Is there a gap in a chain of 4 species with biased exchange?

Each site of an infinite chain has the states |0⟩, |1⟩, |2⟩, |3⟩, and H = Σhᵢ, where hᵢ acts on 2 consecutive sites as 3P₁ + P₂ + P₃ + P₄ + P₅ + 3P₆, with orthogonal projectors on
P₁: |01⟩ − 4|10⟩
P₂: 2|02⟩ − |20⟩
P₃: 2|03⟩ − |30⟩
P₄: |12⟩ − 3|21⟩
P₅: |13⟩ − 2|31⟩
P₆: |23⟩ − 2|32⟩
Bound Δ, the infimum of the positive spectrum over all finite defects and domain walls between zero-energy states.

All bounds are rounded outwards (lower ones down, upper ones up).

The moves conserve the counts N(1), N(2) and N(3). Up to period 3, the repeating patterns on which no term acts are 0, 1, 2 and 3.

Upper bounds. H maps a finite defect in such patterns only to other shapes and positions of it, and any positive level among these is at least Δ (z is the Bloch phase per step, tried at ±1). A search of hundreds of defects for low levels gave these examples:
- …000 1 000… only hops, in steps of 1. On it 17H = 51 − 12z − 12z⁻¹. At z = 1 this is 27/17.
- …111 2 111… only hops, in steps of 1. On it 10H = 10 − 3z − 3z⁻¹. At z = 1 this is 2/5.
- …000 2 000… only hops, in steps of 1. On it 5H = 5 − 2z − 2z⁻¹. At z = 1 this is 1/5.
- …222 001 222… reaches more than 1000 shapes. Keeping 3, 10, 40, 200, 1000 of them, always adding the narrowest neighbour (widths up to 3, 5, 7, 14, 28), and minimizing ⟨H²⟩/⟨H⟩, which ignores zero modes, gives Δ ≤ 1.09, 0.278, 0.0579, 0.0355, 0.0355, the last at z = 1.

On 3 sites, h₁+h₂ splits the strings on which it acts into connected classes. Those with the lowest nonzero levels are:
002 020 200 (and 5 more with this spectrum): [[4,−2,0], [−2,5,−2], [0,−2,1]]/5, eigenvalues 0, 3/5, 7/5
012 021 102 120 201 210: [[47,−51,−120,0,0,0], [−51,289,0,0,−68,0], [−120,0,616,−68,0,0], [0,0,−68,51,0,−51], [0,−68,0,0,64,−120], [0,0,0,−51,−120,633]]/170, eigenvalues 0, 0.185, 0.267, 1.84, 3.80, …
013 031 103 130 301 310: [[32,−34,−60,0,0,0], [−34,136,0,0,−34,0], [−60,0,308,−34,0,0], [0,0,−34,34,0,−34], [0,−34,0,0,32,−60], [0,0,0,−34,−60,308]]/85, characteristic polynomial x(425x² − 1700x + 368)(425x³ − 2550x² + 3768x − 1008), eigenvalues 0, 0.230, 0.342, 1.79, 3.77, …
023 032 203 230 302 320: [[7,−6,−2,0,0,0], [−6,16,0,0,−2,0], [−2,0,5,−2,0,0], [0,0,−2,4,0,−6], [0,−2,0,0,5,−2], [0,0,0,−6,−2,13]]/5, characteristic polynomial x(5x − 3)(5x − 7)(25x³ − 200x² + 471x − 276), eigenvalues 0, 3/5, 0.876, 7/5, 3.26, …
123 132 213 231 312 321: [[7,−12,−3,0,0,0], [−12,26,0,0,−4,0], [−3,0,11,−4,0,0], [0,0,−4,14,0,−12], [0,−4,0,0,9,−3], [0,0,0,−12,−3,33]]/10, characteristic polynomial x(625x⁵ − 6250x⁴ + 22225x³ − 34275x² + 23174x − 5607), eigenvalues 0, 0.602, 0.836, 1.40, 3.24, …

Lower bounds. Let εₘ be the least nonzero level of m consecutive terms with open ends. Terms more than 1 apart commute, so their products are ≥ 0, and ‖h‖ ≤ 3. Squaring the block and adding its translates, as Knabe did, then gives Δ ≥ (mεₘ − 3)/(m − 1), which no length below makes positive. A semidefinite program also looks for a γ for which H² − γH splits into positive m-term pieces and positive distant products, so Δ ≥ γ.
m | largest matrix | εₘ ≥ | in the class of | unknowns in the program | γ | seconds
2 | 6 | 0.1853 | 012 | 6 | fails (≈ −0.89) | 0.03
3 | 24 | 0.0725 | 0012 | 96 | fails (≈ −0.17) | 0.08
4 | 60 | 0.0286 | 00112 | 1230 | fails (≈ −0.079) | 1
5 | 180 | 0.0103 | 000112 | – | not run | 0.2

So Δ ≤ 0.0355, and none of these lower bounds is positive.